XY network of six spins with a mode that reaches one spin

With Pauli matrices X, Y, Z, and no cut-off on the quanta, whose energy is the unit,
H = h + a†a + gV(a + a†), g = 0.8,
h = X₁X₂ + Y₁Y₂ + X₁X₅ + Y₁Y₅ + X₂X₃ + Y₂Y₃ + X₂X₅ + Y₂Y₅ + X₂X₆ + Y₂Y₆ + X₃X₄ + Y₃Y₄ + X₃X₆ + Y₃Y₆ + X₄X₅ + Y₄Y₅ + X₄X₆ + Y₄Y₆,
V = Z₄.
Enclose the lowest energy E.

Bounds are rounded outwards (lower ones down, upper ones up). Gaps come from the printed numbers.

h has the lowest level −7.2079. With |A|² = A†A, dropping |a + gV|² leaves h − 0.64V² ≥ −7.848, where
V² = 1.
The bound ignores the commutators
C = [h, V] = −2i(X₃Y₄ − Y₃X₄ − X₄Y₅ + Y₄X₅ − X₄Y₆ + Y₄X₆),
D = [V, C] = −4(X₃X₄ + Y₃Y₄ + X₄X₅ + Y₄Y₅ + X₄X₆ + Y₄Y₆),
C†C = 24 − 8(Z₃Z₄ − X₃X₅ − Y₃Y₅ − X₃X₆ − Y₃Y₆ + Z₄Z₅ + Z₄Z₆ − X₅X₆ − Y₅Y₆).

Eigenstates have ⟨[H, Va]⟩ = ⟨(C − V)a − gV²⟩ = 0. Adding cg times this and its adjoint turns the square into |a + g(1 − c)V − gcC|², and leaves h − g²[(1 + c²)V² − c(1 − c)D + c²C†C]. Its lowest level, a lower bound on E for any c, is at least −7.621 at c = 0.03, −7.511 at 0.05, −7.383 at 0.1, −7.462 at 0.15 and −7.753 at 0.2 (near the best of eleven values tried, 10 ms in all). For c = 0.1 the operator is
h − 0.6464V² + 0.0576D − 0.0064C†C = −0.8 + X₁X₂ + Y₁Y₂ + X₁X₅ + Y₁Y₅ + X₂X₃ + Y₂Y₃ + X₂X₅ + Y₂Y₅ + X₂X₆ + Y₂Y₆ + 0.7696(X₃X₄ + Y₃Y₄ + X₄X₅ + Y₄Y₅ + X₄X₆ + Y₄Y₆) + 0.0512(Z₃Z₄ − X₃X₅ − Y₃Y₅ + Z₄Z₅ + Z₄Z₆ − X₅X₆ − Y₅Y₆) + 0.9488(X₃X₆ + Y₃Y₆).

The adiabatic bound works with the coordinate q = (a + a†)/2 instead. The zero-point energy of an oscillator of frequency κ gives a†a ≥ (1 − κ²)q² − (1 − κ)/2, and what is left can be minimized at each q. The lowest level of h + 1.6qV is concave in q, so it lies above its chords, and its slope is at most 1.6 in size. At q = 0, ±0.2, …, ±1 it is at least −7.208, −7.224, −7.271, −7.348, −7.452, −7.582. With κ = 0.65 the worst piece is −7.208 − 0.08q + 0.5775q² − 0.175, at q ≈ 0.069, so E ≥ −7.386. A finer and wider grid gives −7.324 at κ = 0.8, and a coherent state at q = 0 gives E ≤ −7.207.

Ritz gives −7.2916 with 1 quantum, −7.29898 with 2 and −7.2998942 with 4. From below, E ≥ x if every 64×64 pivot Fₙ = h + n − x − (n + 1)g²VFₙ₊₁⁻¹V is positive, where a completed square shows Fₙ ≥ n/2 for large n. With that and Ritz at 16 quanta, E is in [−7.2998999, −7.2998998] (70 ms). Relative to the shift from h's level (≈ 0.0920) the gaps are 596% (square), 90% (commutator) and 26% (adiabatic).

uncertified means | h | D | C†C
lowest level at c = 0 | −7.21 | 13.83 | 50.37
at c = 0.1 | −7.21 | 13.70 | 49.92
Ritz state, with ⟨a†a⟩ ≈ 0.024 | −7.12 | 13.45 | 50.18

As g varies, with the lower bounds on the left:
g | square | commutator (c) | adiabatic (κ) | E | coherent state
0.2 | −7.248 | −7.219 (0.1) | −7.216 (0.985) | [−7.214, −7.213] | −7.207
0.4 | −7.368 | −7.252 (0.1) | −7.234 (0.95) | [−7.230, −7.229] | −7.207
0.6 | −7.568 | −7.306 (0.1) | −7.268 (0.88) | [−7.258, −7.257] | −7.207
0.8 | −7.848 | −7.383 (0.1) | −7.324 (0.8) | [−7.300, −7.299] | −7.207
1.2 | −8.648 | −7.609 (0.1) | −7.503 (0.45) | [−7.445, −7.444] | −7.207
1.6 | −9.768 | −7.954 (0.1) | −8.018 (0.15) | [−7.778, −7.777] | −7.556